Ground-state bootstrap of two planar rotors with antiferromagnetic coupling

The angles φⱼ have period 2π, and nⱼ = −i ∂/∂φⱼ has no cut-off. H = n₁² + n₂² + V, with
  V = 0.5 cos(φ₁ − φ₂) + 2 cos 2φ₂.
Bound the ground energy E₀ on both sides.

Bounds are rounded outwards (lower ones down, upper ones up). Gaps and growth factors come from the printed numbers.

The ground state is invariant under (φ₁, φ₂) → (−φ₁, −φ₂) and (φ₁, φ₂) → (φ₁ + π, φ₂ + π). For an angle θ, write i[H, θ] = 2κm with [θ, m] = i, and V′ = i[m, V]. The stationarity of m sin tθ is the recursion 2κt⟨m cos tθ m⟩ = ⟨V′ sin tθ⟩ − ½κt³⟨cos tθ⟩. For instance, at t = 1:
  θ = φ₁ − φ₂: κ = 2, m = 0.5n₁ − 0.5n₂, V′ = −0.5 sin(φ₁ − φ₂) + 2 sin 2φ₂
    ⟨m cos θ m⟩ = (−1 − 4⟨cos(φ₁ + φ₂)⟩ − 4⟨cos(φ₁ − φ₂)⟩ + ⟨cos(2φ₁ − 2φ₂)⟩ + 4⟨cos(φ₁ − 3φ₂)⟩)/16
  θ = 2φ₂: κ = 4, m = 0.5n₂, V′ = 0.25 sin(φ₁ − φ₂) − 2 sin 2φ₂
    ⟨m cos θ m⟩ = (−8 − ⟨cos(φ₁ + φ₂)⟩ − 16⟨cos 2φ₂⟩ + ⟨cos(φ₁ − 3φ₂)⟩ + 8⟨cos 4φ₂⟩)/64

For a real periodic F, H is the local energy ε = (H exp F)/exp F plus a positive form in the operators ∂ⱼ − ∂ⱼF. Take
  F = −0.15 cos(φ₁ − φ₂) − 0.34 cos 2φ₂
  ∂₁F = 0.15 sin(φ₁ − φ₂)
  ∂₂F = −0.15 sin(φ₁ − φ₂) + 0.68 sin 2φ₂
  ε = −0.2537 − 0.102 cos(φ₁ + φ₂) + 0.2 cos(φ₁ − φ₂) + 0.64 cos 2φ₂ + 0.0225 cos(2φ₁ − 2φ₂) + 0.102 cos(φ₁ − 3φ₂) + 0.2312 cos 4φ₂
A sum of squares proves ε ≥ −0.97, so E₀ ≥ −0.97. With more harmonics,
  F = 0.07 cos(φ₁ + φ₂) − 0.23 cos(φ₁ − φ₂) − 0.41 cos 2φ₂ − 0.01 cos(2φ₁ − 2φ₂) − 0.01 cos(φ₁ − 3φ₂) − 0.01 cos 4φ₂
  ε = −0.3957 − 0.0164 cos 2φ₁ − 0.0506 cos(φ₁ + φ₂) + 0.0636 cos(φ₁ − φ₂) + 0.318 cos 2φ₂ + 0.0041 cos(2φ₁ + 2φ₂) − 0.0257 cos(2φ₁ − 2φ₂) − 0.0666 cos(φ₁ + 3φ₂) + 0.0914 cos(φ₁ − 3φ₂) + 0.1748 cos 4φ₂ + 0.0092 cos(3φ₁ − 3φ₂) + 0.0256 cos(2φ₁ − 4φ₂) − 0.0028 cos(φ₁ + 5φ₂) + 0.0338 cos(φ₁ − 5φ₂) + 0.0328 cos 6φ₂ + 0.0004 cos(4φ₁ − 4φ₂) + 0.0008 cos(3φ₁ − 5φ₂) + 0.0013 cos(2φ₁ − 6φ₂) + 0.0012 cos(φ₁ − 7φ₂) + 0.0008 cos 8φ₂
Now ε ≥ −0.73, so E₀ ≥ −0.73.

At level L, an operator O combines products of up to L of V's exponentials, and of up to L − 1 with one nⱼ. Every state has ⟨O†O⟩ ≥ 0, and the ground state is stationary and has ⟨O†[H, O]⟩ ≥ 0 too. The least and greatest ⟨H⟩ that they allow bound E₀, by exactly checked semidefinite duals. The gap is from the lower bound to the best trial energy, relative to the energy gained from V, −E₀ ≈ 0.528.

L | operators | lower, from ⟨O†O⟩ alone | lower | upper | gap | seconds
1 | 7 | −0.822 | −0.645 | none | 0.22 | 0.08
2 | 23 | −0.549 | −0.5298 | 1.129 | 0.0026 | 0.2
3 | 51 | −0.5296 | −0.52840490 | 0.064 | 1.5×10⁻⁶ | 1

Trial states give E₀ ≤ −0.455 (a product state) and E₀ ≤ −0.52840413 (all |nⱼ| ≤ 15). The bootstrap's upper bound can't pass about −0.31, the ground energy with n shifted by (0.5, 0.5), whose commutators are the same. With constraints left out at level 2:

restriction | lower | distance from the best trial energy grows by
no exponential multiplies an nⱼ | −0.550 | ×15
only multiples of one term's angle | −0.5357 | ×5.2
⟨O†[H, O]⟩ ≥ 0 only at level 1, stationarity kept | −0.545 | ×12
no new operator uses φ₁ − φ₂ | −0.559 | ×22
no new operator uses 2φ₂ | −0.617 | ×63

The constraints bound other means too. The last two columns are uncertified.

mean of | certified at level 2, with ⟨H⟩ ≤ the trial energy | an optimum of ⟨O†O⟩ ≥ 0 at level 1 | product state
cos(φ₁ − φ₂) | [−0.312, −0.269] | −0.46 | −0.011
cos 2φ₂ | [−0.445, −0.420] | −0.53 | −0.42
n₁² | [0.042, 0.058] | 0.078 | 0.0028
n₁n₂ | [−0.0274, −0.0191] | −0.013 | 0 within 10⁻⁴
n₂² | [0.409, 0.458] | 0.39 | 0.39

Second-order perturbation theory gives −0.5625, which is provably too low.